The saturation field of the spin-(1, ½) XXZ bond-alternating chain with single-ion anisotropy

Each cell n ∈ ℤ has spins aₙ and bₙ of lengths 1 and ½ (ħ = 1), and

H = H₀ − h Sᶻ_total, with H₀ = Σₙ [aˣₙbˣₙ + aʸₙbʸₙ + 2 aᶻₙbᶻₙ − 1.5 (bˣₙaˣₙ₊₁ + bʸₙaʸₙ₊₁) − 3 bᶻₙaᶻₙ₊₁ − (aᶻₙ)²].

Bracket h_sat, the least h at which the polarized state is a ground state.

Bounds, and their ratios to the one-magnon threshold h₁, are rounded outwards (lower ones down, upper ones up), but values after ≈ are rounded to the nearest. Those ratios and the excesses come from the printed numbers.

The polarized state has ⟨H₀⟩ = 2 × 1/2 − 3 × 1/2 − 1 = −1.5 per cell. A magnon (one spin lowered by a step) of momentum k costs an eigenvalue of h + T, where the Hermitian matrix T has

T_aa = 1.5, T_bb = 1, T_ab = √2 (0.5 − 0.75 e^(−ik)).

With u = cos k, det(h + T) = h² + 2.5h + 1.5u − 0.125. This is h² + 2.5h + 1.375 at k = 0 and h² + 2.5h − 1.625 at k = π. Over all k, the largest root in h occurs at k = π. Below it a magnon lowers the energy, so h_sat ≥ h₁ = (−5 + √51)/4 ≈ 0.53536.

For each spin let ν = s − Sᶻ and β = S⁺/√(2s). Then, summing the quadratic form over sites, H = const + β†(h + T)β + V, with

V = Σₙ [2 ν(aₙ)ν(bₙ) − 3 ν(bₙ)ν(aₙ₊₁) + (h − 0.5) ν(aₙ)(ν(aₙ) − 1)/2].

Magnons attract through ν(bₙ)ν(aₙ₊₁), so h₁ might not suffice.

N magnons that change H₀ by E prove h_sat ≥ −E/N. A site named twice is lowered twice. On Bloch sums of the magnon pairs a₁a₁, a₁a₂, b₁a₂ and b₁b₂ with momentum 0, H₀ changes by [[1, 0, −0.75√2, 0], [0, 3, 0.5√2, 0], [−0.75√2, 0.5√2, −0.5, 0.5√2], [0, 0, 0.5√2, 2]], with lowest level at most −1.2665, so h_sat ≥ 0.6332, above h₁. Each row below limits the span from the first magnon to the last, in sites ordered a₁, b₁, a₂, …, which cramps the larger N.

N | greatest span | states | momentum | mean span | h_sat ≥ | above h₁?
2 | 48 | 97 | 0 | 1.2 | 0.73012 | yes
3 | 24 | 600 | π | 1.0 | 1.38746 | yes
4 | 12 | 644 | 0 | 7.2 | 1.15808 | yes
5 | 8 | 404 | π | 5.7 | 1.11303 | yes
6 | 6 | 144 | 0 | 5.0 | 1.38566 | yes

The three magnons favour b₁a₂a₂ (97%), a₁a₂a₂ (1.3%) and b₁a₂b₂ (1.3%), with the rest spread over other configurations.

From above, H is the sum of the translates of

K = aˣ₁bˣ₁ + aʸ₁bʸ₁ + 2 aᶻ₁bᶻ₁ − (3/2) (bˣ₁aˣ₂ + bʸ₁aʸ₂) − 3 bᶻ₁aᶻ₂ − (1/2) [(aᶻ₁)² + (aᶻ₂)²] − h[(1/2) (aᶻ₁ + aᶻ₂) + bᶻ₁],

whose polarized state lies below all its states with 1, 2, 3 and 4 magnons beyond h ≈ 1.483, 2.0941, 1.067 and 0.352 respectively (no larger number needs more than the highest of these), so h_sat ≤ 2.095. Longer runs of sites, and added terms that cancel between translates, give these upper bounds:

best cluster tried of each length | equal shares | best terms added | excess over 1.38746 | time
a₁b₁a₂ | 2.095 | 1.398 | 0.76% | 0.05 s
a₁…b₂ | 2.115 | 1.3930 | 0.40% | 0.07 s
a₁…a₃ | 1.803 | 1.38812 | 0.048% | 0.1 s
b₁…a₄ | 2.110 | 1.38802 | 0.040% | 0.2 s
a₁…a₄ | 1.680 | 1.38751 | 0.0036% | 2 s

So 1.38746 ≤ h_sat ≤ 1.38751, which is 2.5 to 2.6 times h₁. The lower bound comes from the row with N = 3 and greatest span 24, and the upper from the row a₁…a₄, by separate certificates that are not printed.

With coupling g on (aᶻₙ)², and 2, 3 and 4 magnons kept within spans of only 32, 16 and 10 sites, which can understate or hide their binding:

g | h₁ | reached at | from 2 to 4 magnons | best upper bound on b₁…a₄
−0.25 | (−7 + √201)/8 ≈ 0.8972 | k = π | 1.3965 (N = 3) | 1.3983
−0.5 | (−4 + 5√2)/4 ≈ 0.7678 | k = π | 1.3930 (N = 3) | 1.3942
−1.5 | (−6 + 3√6)/4 ≈ 0.3371 | k = π | 1.3830 (N = 3) | 1.3834
−2 | (−7 + √59)/4 ≈ 0.1703 | k = π | 1.3794 (N = 3) | 1.3797